Weighted clusters for the spin-1/2 Heisenberg model in a field on a six-coordinated tetragonal net, J = (1, 0.6), h = 3

Spins 1/2 sit on an infinite six-coordinated tetragonal net. Its 3D cell has eight sites (A1 to A8), and A7(0,−1,−1) is A7 shifted by (0,−1,−1) cells. Each cell's 24 bonds form two symmetry classes:
class 1, J₁ = 1: A1–A5, A1–A7(0,−1,−1), A2–A3, A2–A8(−1,0,1), A3–A6(−1,0,2), A4–A5(0,1,0), A4–A7, A6–A8 (making chains)
class 2, J₂ = 0.6: A1–A2, A1–A2(0,0,−1), A1–A6, A1–A6(0,0,1), A2–A4, A2–A4(0,0,1), A3–A5, A3–A5(0,0,1), A3–A7(−1,−1,0), A3–A7(−1,−1,1), A4–A6, A4–A6(0,0,1), A5–A8(−1,−1,0), A5–A8(−1,−1,1), A7–A8, A7–A8(0,0,1) (making one-dimensional strands)
H = Σ J Sᵢ·Sⱼ − h Σ Sᶻᵢ counts each bond once, with h = 3 and ħ = 1. Bound the ground-state energy per site, e.

Bounds are rounded outwards (lower ones down, upper ones up), and a tiny safety margin can shift even round values. Unless stated otherwise, gaps and percentages come from the printed numbers.

Let c₁, c₂ be the means of ⟨S·S⟩ over each class and m that of ⟨Sᶻ⟩ over the sites. Then e = c₁ + 1.2 c₂ − 3m. Let each bond take the field (15/22)|J| from each end. One bond splits by its total Sᶻ, with levels −0.75, 0.25, −19/44, 41/44 in class 1; −0.45, 0.15, −57/220, 123/220 in class 2. Term by term, e ≥ −0.75 − 2 × 0.45 = −1.6500.

Any state bounds e from above. These repeat a unit along the given cell vectors, perhaps with commuting or disjoint gates on top, so that interval arithmetic can evaluate them on the infinite lattice.
optimized unit | repeated by | e ≤
eight unentangled spins | (1,0,0) (0,1,0) (0,0,1) | −1.0613
eight spins with 24 commuting gates exp(−iθSᶻSᶻ), one a bond, in local axes | (1,0,0) (0,1,0) (0,0,1) | −1.0918
one 16-site cluster | (1,0,0) (0,1,0) (0,0,2) | −1.0808
one 16-site and one 8-site cluster joined by six 4-site gates | (1,0,1) (1,0,−2) (0,1,2) | −1.0901

For Anderson's cluster bound, spread one cell's total couplings, 8 for c₁, 9.6 for c₂ and −24 for m, over the matching terms in a cluster, to make an operator W. Averaged over its symmetry copies, ⟨W⟩ = 8e in the ground state, so e ≥ λ/8 for its lowest eigenvalue λ. The weights can be tuned, and other terms added with weights that cancel over equivalent places, since neither changes that average. These are six of 50 clusters tried with tuned weights, each the best trade-off of bound and simplicity in its size range, except V, picked as a weaker contrast:
I, A1 with four of its six neighbours: A1, A2, A6, A5, A7(0,−1,−1)
II, A1 with its six neighbours: A1, A2, A6, A2(0,0,−1), A6(0,0,1), A5, A7(0,−1,−1)
III, A1 with its six neighbours and two further sites: A1, A2, A6, A2(0,0,−1), A6(0,0,1), A5, A7(0,−1,−1), A4(0,−1,0), A4(0,−1,−1)
IV, A1 with its six neighbours and five further sites: A1, A2, A6, A4, A2(0,0,−1), A6(0,0,1), A5, A7(0,−1,−1), A3(0,0,−1), A3(1,0,−1), A4(0,−1,0), A4(0,−1,−1)
V, a class-2 square with eight of its twelve neighbours: A1, A2, A4, A6(0,0,1), A6, A1(0,0,1), A2(0,0,−1), A4(0,0,1), A5, A7, A3(1,0,−1), A8(−1,0,1)
VI, A1 with its six neighbours and seven further sites: A1, A2, A6, A4, A2(0,0,−1), A6(0,0,1), A5, A7(0,−1,−1), A1(0,0,1), A1(0,0,−1), A3(0,0,−1), A3(1,0,−1), A4(0,−1,0), A4(0,−1,−1)

The table has certified lower bounds on e, with the number of free weights in brackets. The gap is from a row's best bound to the best trial state's energy, relative to that energy's magnitude, 1.0918.
cluster | sites | bonds by class | equal weights | tuned weights | added pair terms | added three-site terms | gap | seconds
I | 5 | 2+2 | −1.7279 | −1.2302 (2) | none free | none free | 13% | 0.1
II | 7 | 2+4 | −1.8192 | −1.1674 (4) | −1.1674 (8) | −1.1674 (12) | 6.9% | 0.3
III | 9 | 4+4 | −1.6155 | −1.1604 (6) | −1.1553 (18) | −1.1550 (31) | 5.8% | 0.8
IV | 12 | 6+10 | −1.2850 | −1.1453 (12) | −1.1366 (48) | −1.1353 (159) | 4.0% | 44
V | 12 | 4+12 | −1.3829 | −1.1668 (4) | −1.1592 (10) | −1.1577 (28) | 6.0% | 3
VI | 14 | 6+14 | −1.2724 | −1.1424 (15) | −1.1325 (67) | not run | 3.7% | 39
On VI, tuned weights close 72% of the gap from −1.2724 and added pair terms 5.5%. The 9 sites of III beat the 12 of V by 0.0027.

Number the sites of IV from 1 to 12. Each row's terms share its weight evenly.
for | terms | equal weight | mean in a ground state of that W | tuned weight
c₁ | 1–7, 1–8 | 8/3 | −0.382 | 5.61
c₁ | 5–9, 6–10 | 8/3 | 0.037 | 1.02
c₁ | 7–11, 8–12 | 8/3 | 0.137 | 1.37
c₂ | 1–2, 1–3 | 1.92 | −0.210 | 3.3
c₂ | 1–5, 1–6 | 1.92 | −0.267 | 4.15
c₂ | 2–4, 3–4 | 1.92 | −0.168 | 0.41
c₂ | 4–5, 4–6 | 1.92 | −0.323 | 0.74
c₂ | 7–9, 8–10 | 1.92 | 0.070 | 1
m | 1 | −2 | −0.132 | −9.5
m | 2, 3 | −4 | 0.443 | −2.17
m | 4 | −2 | 0.003 | −0.77
m | 5, 6 | −4 | 0.337 | −3.79
m | 7, 8 | −4 | 0.361 | −5.45
m | 9, 10 | −4 | 0.434 | −1.37
m | 11, 12 | −4 | 0.489 | −0.95
Equal weights let m be −0.132 on site 1 but 0.489 on the equivalent site 11. Tuning gives these two terms the weights −9.5 and −0.48, and both means become 0.274 in a mixture of the tuned W's lowest states. For total Sᶻ = 2, 3, 4, 5, 6, W's lowest levels are −9.0092, −9.1617, −9.1624, −8.9472, −7.6000, and no other sector goes below the least of them. With these rounded weights, interval Cholesky factorization proves W ≥ −9.1625, so e ≥ −1.1454. The table's −1.1453 comes from a separate certificate, with the weights tuned to seven decimals.

That optimum still tells apart operators that the lattice makes equivalent. Added terms equalize the sets (a), (b) and (c) in turn, each the best of up to four tried, using three of the 36 further free weights.
set | added terms | mean just before its turn | weight
(a) | SˣSˣ + SʸSʸ on 1–9, 1–10 | 0.150 | −1.09
(a) | SˣSˣ + SʸSʸ on 2–7, 3–8 | 0.179 | 1.09
(b) | SˣSˣ + SʸSʸ on 1–4 | 0.151 | −0.95
(b) | SˣSˣ + SʸSʸ on 2–6, 3–5 | 0.183 | 0.95
(c) | SˣSˣ + SʸSʸ on 1–11, 1–12 | 0.146 | −0.85
(c) | SˣSˣ + SʸSʸ on 7–8 | 0.171 | 0.85
The 15 earlier weights are now 6.61, 0.63, 0.76, 4.2, 4.2, 0.25, 0.45, 0.5, −11.86, −2.13, −0.69, −3.03, −4.58, −1, −0.71. With this rounding, W ≥ −9.1162, so e ≥ −1.1396, a gain of 0.0058. With unrounded weights, the three steps bring 42%, 35% and 23% of the gain. The table's −1.1366 comes from a separate certificate, with all 48 free weights tuned to seven decimals.

The best lower bound is the table's entry for VI with added pair terms, whose certificate isn't printed. So −1.1325 ≤ e ≤ −1.0918, which is 0.0305 to 0.0712 below the unentangled state's −1.0613. Diagonalizing 16 sites with periods (1,0,0) (0,1,0) (0,0,2) gives an uncertified −1.1198.
uncertified mean | optimum of cluster VI | best trial state | difference × coefficient in e
c₁ | −0.1357 | −0.0878 | 0.0479
c₂ | −0.1163 | −0.0714 | 0.0539
m | 0.2857 | 0.3061 | −0.0612
The last column adds up to 0.0406, which differs from cluster VI's gap of 0.0407 owing to rounding.

Retuning cluster IV, without added terms, at other values of h gives these bounds, beside its uncertified means:
h | e ≥ | c₁ | c₂ | m
0 | −0.7444 | −0.38 | −0.30 | 0.00
1 | −0.7851 | −0.36 | −0.29 | 0.08
2 | −0.9173 | −0.28 | −0.24 | 0.17
4 | −1.4834 | 0.08 | 0.08 | 0.42
5 | −1.9501 | 0.25 | 0.25 | 0.50
7 | −2.9501 | 0.25 | 0.25 | 0.50
Used as a trial state at another h, the original ground state has energy e + (−m)(h − 3), which can't be below that row's bound. Since e ≤ −1.0918, h = 4 gives m ≤ (−1.4834 + 1.0918)/(−1) ≤ 0.392 and h = 2 gives m ≥ (−0.9173 + 1.0918)/1 ≥ 0.174.